Handy–Bessis bounds for the well exp(2x) + 10 exp(x) + exp(−2x)

A particle on the whole line has H = p² + V, with V = exp(2x) + 10 exp(x) + exp(−2x) and ħ = 2m = 1. Bound the lowest level, E₀.

Bounds, including derived ones, are rounded outwards (lower ones down, upper ones up). Widths and widening factors come from the printed numbers.

In z = eˣ the potential is z² + 10z + z⁻², and a prime is d/dx = z d/dz. The lowest state has no node, so μₜ = ∫zᵗψ dx are the moments of a positive measure. For a test function h, (H − E)h = R with
  R = −h″ + (z² + 10z + z⁻² − E)h.
At E = E₀, ∫Rψ dx = 0. Taking h = zᵗ for any integer t gives
  μₜ₊₂ + 10μₜ₊₁ − [t² + E]μₜ + μₜ₋₂ = 0
With μ₀ = 1, in terms of E, μ₁, μ₋₁ and μ₂,
  μ₋₂ = E − 10μ₁ − μ₂
  μ₋₃ = −10 − μ₁ + μ₋₁ + Eμ₋₁
  μ₃ = μ₁ + Eμ₁ − μ₋₁ − 10μ₂
  μ₋₄ = −1 + 4E + E² − 40μ₁ − 10Eμ₁ − 10μ₋₁ − 4μ₂ − Eμ₂

Their Hankel matrix must be positive, also when weighted by z. Where that fails, some h has R > 0, which the integral above forbids at E₀. At E = 10.8,
  h = z² − 3.5z + 4.28 − 1.17z⁻¹ + 0.1z⁻²
  h″ = 4z² − 3.5z − 1.17z⁻¹ + 0.4z⁻²
  R = z⁴ + 6.5z³ − 45.52z² + 82.93z − 56.824 + 11.306z⁻¹ + 2.8z⁻² − 1.17z⁻³ + 0.1z⁻⁴
R is positive for z > 0, with minimum 0.047 at z ≈ 0.578. As h > 0 too, the local energy E + R/h exceeds E, and E₀ > 10.8 (Barta).
At E = 11.6,
  h = z⁴ − 12z³ + 55z² − 115z + 114.55 − 45.2z⁻¹ + 8.6z⁻² − 0.8z⁻³ + 0.03z⁻⁴
  h″ = 16z⁴ − 108z³ + 220z² − 115z − 45.2z⁻¹ + 34.4z⁻² − 7.2z⁻³ + 0.48z⁻⁴
  R = z⁶ − 2z⁵ − 92.6z⁴ + 682.2z³ − 1892.45z² + 2537.3z − 1717.18 + 539.72z⁻¹ − 27.58z⁻² − 28.42z⁻³ + 7.772z⁻⁴ − 0.8z⁻⁵ + 0.03z⁻⁶
R is positive for z > 0, with minimum 0.17 at z ≈ 0.522. Also h > 0, so E₀ > 11.6.
At E = 16,
  h = z³ − 8z² + 23z − 25.2 + 8.8z⁻¹ − 1.2z⁻² + 0.06z⁻³
  h″ = 9z³ − 32z² + 23z + 8.8z⁻¹ − 4.8z⁻² + 0.54z⁻³
  R = z⁵ + 2z⁴ − 82z³ + 364.8z² − 633.2z + 482 − 138.54z⁻¹ − 0.6z⁻² + 7.3z⁻³ − 1.2z⁻⁴ + 0.06z⁻⁵
R is positive for z > 0, with minimum 0.21 at z ≈ 1.19. Here h changes sign at z ≈ 0.243 and 1.49. Kept only where h < 0, so that hR < 0, the test function is a trial state of energy below E, so E₀ < 16.
The table has the best bounds found as more moments are used, each with an exactly checked h. Diagonalization guides the search for E. The interval's width is relative to the first excitation energy, E₁ − E₀ ≈ 6.71.

moments | matrix size | E₀ | width | seconds
z⁻² to z² | 3 | ≥ 9.0 | — | 0.02
z⁻³ to z³ | 4 | ≥ 9.0 | — | 0.03
z⁻⁴ to z⁴ | 5 | ≥ 10.9 | — | 0.04
z⁻⁵ to z⁵ | 6 | [10.9, 14.7] | 0.57 | 0.05
z⁻⁶ to z⁶ | 7 | [11.8, 14.7] | 0.43 | 0.06
z⁻⁷ to z⁷ | 8 | [11.8, 12.9] | 0.16 | 0.06
z⁻⁸ to z⁸ | 9 | [12.13, 12.81] | 0.10 | 0.08
z⁻¹⁰ to z¹⁰ | 11 | [12.27, 12.48] | 0.031 | 0.1
z⁻¹² to z¹² | 13 | [12.327, 12.389] | 0.0092 | 0.1
z⁻¹⁴ to z¹⁴ | 15 | [12.348, 12.366] | 0.0027 | 0.2
z⁻¹⁶ to z¹⁶ | 17 | [12.3548, 12.3599] | 7.6×10⁻⁴ | 0.3

With moments from z⁻⁸ to z⁸: leaving out the matrix weighted by z widens the interval to [9.1, 23.4], by a factor of 21.

Let E* be the lowest level for V = exp(2x) + 5 exp(x) + exp(−2x). With test functions h,
  R = −h″ + (z² + 5z + z⁻² − E)h
  μₜ₊₂ + 5μₜ₊₁ − [t² + E]μₜ + μₜ₋₂ = 0
  μ₋₂ = E − 5μ₁ − μ₂
  μ₋₃ = −5 − μ₁ + μ₋₁ + Eμ₋₁
  μ₃ = μ₁ + Eμ₁ − μ₋₁ − 5μ₂
At E = 7,
  h = z² − 10z + 30 − 10z⁻¹ + z⁻²
  h″ = 4z² − 10z − 10z⁻¹ + 4z⁻²
  R = z⁴ − 5z³ − 31z² + 220z − 258 + 75z⁻¹ + 19z⁻² − 10z⁻³ + z⁻⁴
R is positive for z > 0, with minimum 0.16 at z ≈ 0.674. Also h > 0, so E* > 7.
At E = 11,
  h = z³ − 8.4z² + 27z − 34 + 12.9z⁻¹ − 1.9z⁻² + 0.1z⁻³
  h″ = 9z³ − 33.6z² + 27z + 12.9z⁻¹ − 7.6z⁻² + 0.9z⁻³
  R = z⁵ − 3.4z⁴ − 35z³ + 227z² − 480.1z + 428.2 − 137.2z⁻¹ − 5z⁻² + 10.9z⁻³ − 1.9z⁻⁴ + 0.1z⁻⁵
R is positive for z > 0, with minimum 0.15 at z ≈ 0.335. Here h changes sign at z ≈ 0.240 and 1.86, so E* < 11.
Moments from z⁻¹⁶ to z¹⁶ put E* in [8.8175, 8.8217], and E* − E₀ in [−3.5424, −3.5331].